A lower bound from overlapping impurity models for an 11-site piece of the triangular lattice in the Hubbard model

The sites, with one orbital each, lie on a triangular grid:

 1   2
   3       4   5
 6   7   8   9
  10  11

The 17 nearest-neighbour bonds are 1–2–3, 4–5, 6–7–8–9, 10–11, 1–3, 3–6, 3–7, 4–8, 4–9, 5–9, 6–10, 7–10, 7–11 and 8–11. The Hamiltonian is H = −t Σ hᵢⱼ + U Σ nᵢ↑nᵢ↓, where hᵢⱼ = Σσ (c†ᵢσ cⱼσ + h.c.) hops along a bond. Here t = −1 and U = 4, so energies are in units of |t|.

We bound E₀, the lowest energy of this finite lattice model with 10 electrons, by writing H as small impurity models plus free electrons.

Bounds are rounded outwards (lower ones down, upper ones up). Gaps and their percentages come from the printed numbers.

The one-electron levels are −2.140, −1.638, −1.541, −1 (twice), −0.821, −0.159, 0.546, 1.812, 2.503 and 3.437, so 10 free electrons close a shell below a gap of 0.179. The best determinant found, with Sᶻ = 1, gives −7.189 and a Lanczos vector of spin 0 over 213,444 determinants gives E₀ ≤ −8.354. The difference, 1.165, serves as the correlation energy.

Let P be the spin-summed density matrix of free electrons at a temperature τ. For τ = 1, the best of seven tried for single sites, the chemical potential is −0.49 and the occupations, each rounded from its full value, are 1.68, 1.52, 1.48, 1.25 (×2), 1.16, 0.83, 0.52, 0.18, 0.10 and 0.04. In P, site i is tied to just one other orbital, its bath fᵢ ∝ Σ Pᵢⱼcⱼ over j ≠ i. Since 4n↑n↓ = 2(n − 1)² + 2(n − 1), we take from H, for each site, the two-orbital piece 2(nᵢ − 1)² − vΣσ(c†ᵢσfᵢσ + h.c.) + a(nᵢ − 1) + b(Σσ f†ᵢσfᵢσ − 1), with fᵢ normalized. What remains has no interaction, and the lowest energies of all the parts add up to a lower bound, although the fᵢ overlap. A piece's lowest energy is taken over all electron numbers. Below, fᵢ is row i of 100P, rounded and without its smallest entries, for the first of the equivalent sites; v, a and b are tuned; and the slack is the piece's mean in the symmetry-averaged trial state less its bound.

sites | fᵢ ∝ | v | a | b | energy ≥ | slack
1, 2 | −38c₂ − 34c₃ + 5c₆ + 4c₇ + 2c₁₀ | 0.54 | 0.98 | 0.31 | −0.5022 | 0.145
3 | −34c₁ − 34c₂ − 33c₆ − 30c₇ + 8c₁₀ + 7c₁₁ + 3c₈ | 0.83 | 0.9 | 0.6 | −0.9454 | 0.152
4, 9 | −34c₅ − 32c₉ − 31c₈ + 4c₇ + 4c₁₁ + 2c₁₀ | 0.66 | 0.96 | 0.42 | −0.6782 | 0.092
5 | −34c₄ − 34c₉ + 8c₈ + 3c₇ + 3c₁₁ − 2c₁₀ | 0.45 | 1.14 | 0.23 | −0.3953 | 0.153
6 | −33c₃ − 33c₁₀ − 30c₇ + 10c₁₁ + 7c₈ + 5c₁ + 5c₂ | 0.63 | 1 | 0.39 | −0.6363 | 0.122
7 | −30c₃ − 30c₆ − 30c₈ − 30c₁₁ − 27c₁₀ + 4c₁ + 4c₂ + 4c₄ + 4c₉ + 3c₅ | 0.96 | 0.85 | 0.77 | −1.1677 | 0.126
8 | −33c₁₁ − 31c₄ − 31c₉ − 30c₇ + 8c₅ + 8c₁₀ + 7c₆ + 3c₃ | 0.69 | 0.9 | 0.46 | −0.7214 | 0.169
10 | −33c₆ − 33c₁₁ − 27c₇ + 8c₃ + 8c₈ + 2c₁ + 2c₂ + 2c₄ − 2c₅ + 2c₉ | 0.56 | 1.04 | 0.33 | −0.5392 | 0.128
11 | −33c₈ − 33c₁₀ − 30c₇ + 10c₆ + 7c₃ + 4c₄ + 4c₉ + 3c₅ | 0.57 | 0.93 | 0.34 | −0.5417 | 0.140

The 11 pieces add up to at least −7.3078. H's one-body matrix less theirs has eigenvalues e = −2.088, −1.722, −1.560, −1.358, −1.353, −1.352, −1.351, −1.349, −1.346, −1.112 and −0.630, and the remainder is Σ e(n − 1) over those orbitals, plus (U/2)(10 − 11) = −2. With 10 electrons Σ e(n − 1) is at least −0.941, so E₀ ≥ −2 − 0.941 − 7.3078 = −10.2488. The 11 pieces' slacks add up to 1.464, which is 77% of the 1.8948 between this and the upper bound. The pieces take so much hopping that the gap at the Fermi level shrinks from 0.179 to almost nothing in the remainder.

With P unrounded, τ sets how far the baths reach. A piece can also be a bond with its baths (orthogonalized to it and each other), any one-body terms and tuned shares of U. Each bound is found and verified in about 0.2 s for sites and 1.3 s for bonds, and gaps are shares of the correlation energy.

τ | neighbours' share of Σ Pᵢⱼ², i ≠ j | E₀ ≥ from 11 sites | gap | E₀ ≥ from 17 bonds | gap
0.1 | 79% | −11.541 | 274% | −9.822 | 126%
0.2 | 80% | −11.346 | 257% | −9.774 | 122%
0.3 | 83% | −11.179 | 242% | −9.707 | 116%
0.5 | 89% | −10.707 | 202% | −9.578 | 105%
0.7 | 93% | −10.382 | 174% | −9.494 | 98%
1 | 97% | −10.224 | 161% | −9.427 | 92%
2 | 99% | −10.260 | 164% | −9.464 | 95%

Without baths, the bounds and gaps are −14.461 (524%) for sites, −13.346 (428%) for bonds, −10.795 (210%) for triples and −9.568 (104%) for connected sets of four. At best, −9.427 ≤ E₀ ≤ −8.354. At other U, the best of those temperatures give:

U | best determinant | E₀ ≤ | τ | E₀ ≥ from sites | gap | τ | E₀ ≥ from bonds | gap
0.5 | −13.3981 | −13.4414 | 0.7 | −13.7128 | 627% | 0.1 | −13.5358 | 218%
1 | −12.318 | −12.454 | 1 | −12.991 | 395% | 0.1 | −12.692 | 175%
2 | −10.259 | −10.754 | 1 | −11.755 | 202% | 0.7 | −11.315 | 113%
8 | −4.888 | −6.142 | 2 | −8.906 | 220% | 2 | −7.684 | 123%